Bottom of the lowest band, from local energies, in a face-centred cubic lattice with space group Fd3̄c

A particle in the infinite continuum has H = −∇² + V, where

V = −5 C₁
C₁ = cos(5x + 3y + z) + cos(5x + 3y − z) − cos(5x − 3y + z) + cos(5x − 3y − z) − cos(5x + y + 3z) + cos(5x + y − 3z) − cos(5x − y + 3z) − cos(5x − y − 3z) + cyclic

Lengths are in units of a/2π and energies of (2πħ/a)²/2m, for a cube of side a. Reciprocal vectors G = (h, j, l) have integer entries that are all even or all odd, and |G|² = h² + j² + l². Bound the least energy E₀, which is measured from V's mean. “+ cyclic” adds the two images, under x → y → z → x, of all the terms before it in its sum.

Bounds and percentage ranges are rounded outwards (lower limits down, upper ones up). Percentages come from the printed numbers.

Term by term V ≥ −(5×24) = −120, and subdividing the cell proves V ≥ v = −52. To improve on E₀ ≥ −52, write H = (∇ + ∇S)†·(∇ + ∇S) + ε, with S real and periodic. Here ε = V + ∇²S − |∇S|² is the local energy of exp(−S). The first term is nonnegative and annihilates exp(−S), so min ε ≤ E₀ ≤ max ε (Barta).

Build S from C₁. Each symmetrized wave C below has −∇²C = tC, so its coefficient in ∇Cᵢ·∇Cⱼ is that in CᵢCⱼ times (tᵢ + tⱼ − t)/2.

wave | t | size at most
C₁ | 35 | 24
C₂ = cos(2x + 2y) − cos(2x − 2y) + cyclic | 8 | 6
C₃ = cos 2x cos 2y cos 2z | 12 | 1
C₄ = cos 4x sin 2y sin 2z + cyclic | 24 | 3
C₅ = cos(4x + 4y) + cos(4x − 4y) + cyclic | 32 | 6
C₆ = sin 4x sin 4y cos 2z + cyclic | 36 | 3
C₇ = sin 6x sin 2y + sin 6x sin 2z + cyclic | 40 | 6
C₈ = cos 6x cos 2y cos 2z + cyclic | 44 | 3
C₉ = sin 6x cos 4y sin 2z + sin 6x sin 2y cos 4z + cyclic | 56 | 6
C₁₀ = cos 6x sin 4y sin 4z + cyclic | 68 | 3
C₁₁ = cos 8x sin 2y sin 2z + cyclic | 72 | 3
C₁₂ = cos(6x + 6y) − cos(6x − 6y) + cyclic | 72 | 6
C₁₃ = sin 8x sin 4y cos 2z + sin 8x cos 2y sin 4z + cyclic | 84 | 6
C₁₄ = sin 6x sin 6y cos 4z + cyclic | 88 | 3
C₁₅ = cos 8x cos 4y cos 4z + cyclic | 96 | 3
C₁₆ = sin 10x sin 2y + sin 10x sin 2z + cyclic | 104 | 6
C₁₇ = cos 8x sin 6y sin 2z + cos 8x sin 2y sin 6z + cyclic | 104 | 6
C₁₈ = cos 10x cos 2y cos 2z + cyclic | 108 | 3
C₁₉ = cos 6x cos 6y cos 6z | 108 | 1
C₂₀ = sin 8x cos 6y sin 4z + sin 8x sin 4y cos 6z + cyclic | 116 | 6
C₂₁ = sin 10x cos 4y sin 2z + sin 10x sin 2y cos 4z + cyclic | 120 | 6
C₂₂ = cos(8x + 8y) + cos(8x − 8y) + cyclic | 128 | 6
C₂₃ = cos 10x sin 4y sin 4z + cyclic | 132 | 3
C₂₄ = sin 8x sin 8y cos 2z + cyclic | 132 | 3
C₂₅ = sin 10x sin 6y + sin 10x sin 6z + cyclic | 136 | 6
C₂₆ = cos 10x cos 6y cos 2z + cos 10x cos 2y cos 6z + cyclic | 140 | 6

C₁² = 12 + 4 C₂ − 12 C₃ − 8 C₄ − 4 C₅ + 8 C₆ − 2 C₇ + 8 C₈ + 4 C₉ + 4 C₁₀ − 8 C₁₁ + 2 C₁₂ − 4 C₁₃ + 8 C₁₄ + 8 C₁₅ + 2 C₁₆ − 4 C₁₇ − 4 C₁₈ − 12 C₁₉ − 4 C₂₀ + 4 C₂₁ − 2 C₂₂ + 4 C₂₃ + 4 C₂₄ − 2 C₂₅ + 2 C₂₆, so |∇C₁|² = 420 + 124 C₂ − 348 C₃ − 184 C₄ − 76 C₅ + 136 C₆ − 30 C₇ + 104 C₈ + 28 C₉ + 4 C₁₀ + 8 C₁₁ − 2 C₁₂ + 28 C₁₃ − 72 C₁₄ − 104 C₁₅ − 34 C₁₆ + 68 C₁₇ + 76 C₁₈ + 228 C₁₉ + 92 C₂₀ − 100 C₂₁ + 58 C₂₂ − 124 C₂₃ − 124 C₂₄ + 66 C₂₅ − 70 C₂₆

For S = s₁C₁, ε has mean −420 s₁², and its terms include C₁ times −5 − 35 s₁.

The coefficient −1/7 would make ∇²S cancel V. Tuned for a term-by-term estimate, S = −0.05 C₁ gives
ε = −1.05 − 3.25 C₁ − 0.31 C₂ + 0.87 C₃ + 0.46 C₄ + 0.19 C₅ − 0.34 C₆ + 0.075 C₇ − 0.26 C₈ − 0.07 C₉ − 0.01 C₁₀ − 0.02 C₁₁ + 0.005 C₁₂ − 0.07 C₁₃ + 0.18 C₁₄ + 0.26 C₁₅ + 0.085 C₁₆ − 0.17 C₁₇ − 0.19 C₁₈ − 0.57 C₁₉ − 0.23 C₂₀ + 0.25 C₂₁ − 0.145 C₂₂ + 0.31 C₂₃ + 0.31 C₂₄ − 0.165 C₂₅ + 0.175 C₂₆.
The waves add up to at most 98.10 in size, so E₀ ≥ −99.2, which is no better than v.

Tuned for the true minimum, S = −0.088 C₁ gives
ε = −3.25248 − 1.92 C₁ − 0.960256 C₂ + 2.694912 C₃ + 1.424896 C₄ + 0.588544 C₅ − 1.053184 C₆ + 0.23232 C₇ − 0.805376 C₈ − 0.216832 C₉ − 0.030976 C₁₀ − 0.061952 C₁₁ + 0.015488 C₁₂ − 0.216832 C₁₃ + 0.557568 C₁₄ + 0.805376 C₁₅ + 0.263296 C₁₆ − 0.526592 C₁₇ − 0.588544 C₁₈ − 1.765632 C₁₉ − 0.712448 C₂₀ + 0.7744 C₂₁ − 0.449152 C₂₂ + 0.960256 C₂₃ + 0.960256 C₂₄ − 0.511104 C₂₅ + 0.54208 C₂₆.
Subdivision proves −22.1 ≤ ε ≤ 20 everywhere.

Since min ε is concave in S, it can be maximized numerically, and then proved by subdivision. The listed waves join S in order of their terms' sizes in the last ε above. The shortfall is measured from the upper end of −11.06 ≤ E₀ ≤ −11.05, which Ritz's method and a Schur complement give in 525 fully symmetric functions (the ground state is positive, so it has that symmetry).

waves in S | rounded coefficient of C₁ | E₀ ≥ | relative shortfall | time
C₁ | −0.088 | −22.1 | 100% | 0.5 s
+ C₂, C₂₁ | −0.090 | −21.5 | 95% | 0.98 s
+ C₄, C₅, C₂₀ | −0.094 | −20.5 | 86% | 1.0 s
+ C₆, C₁₇, C₂₃, C₂₅, C₂₆ | −0.11 | −16.3 | 48% | 1.3 s

Second-order perturbation theory gives −5²×12/35 ≈ −8.571, which is provably too high, by 22% to 23% of |E₀|.

Scale V by λ, and compare the first row's bound and relative shortfall with those of the Schur complement on the 7 functions of least t, which lowers λV among the rest to a floor proved afresh for each λ. Barta's bounds use the unrounded coefficients.

λ | E₀ at most | floor of λV | rounded coefficient in S | Barta | Schur
0.25 | −0.5543 | −13 | −0.032 | −2.325 (319%) | −0.5565 (0.40%)
1 | −11.05 | −52 | −0.088 | −22.1 (100%) | −19.3 (75%)
4 | −115 | −208 | −0.20 | −138 (20%) | −192 (67%)

Barta's bound is the higher only at λ = 4.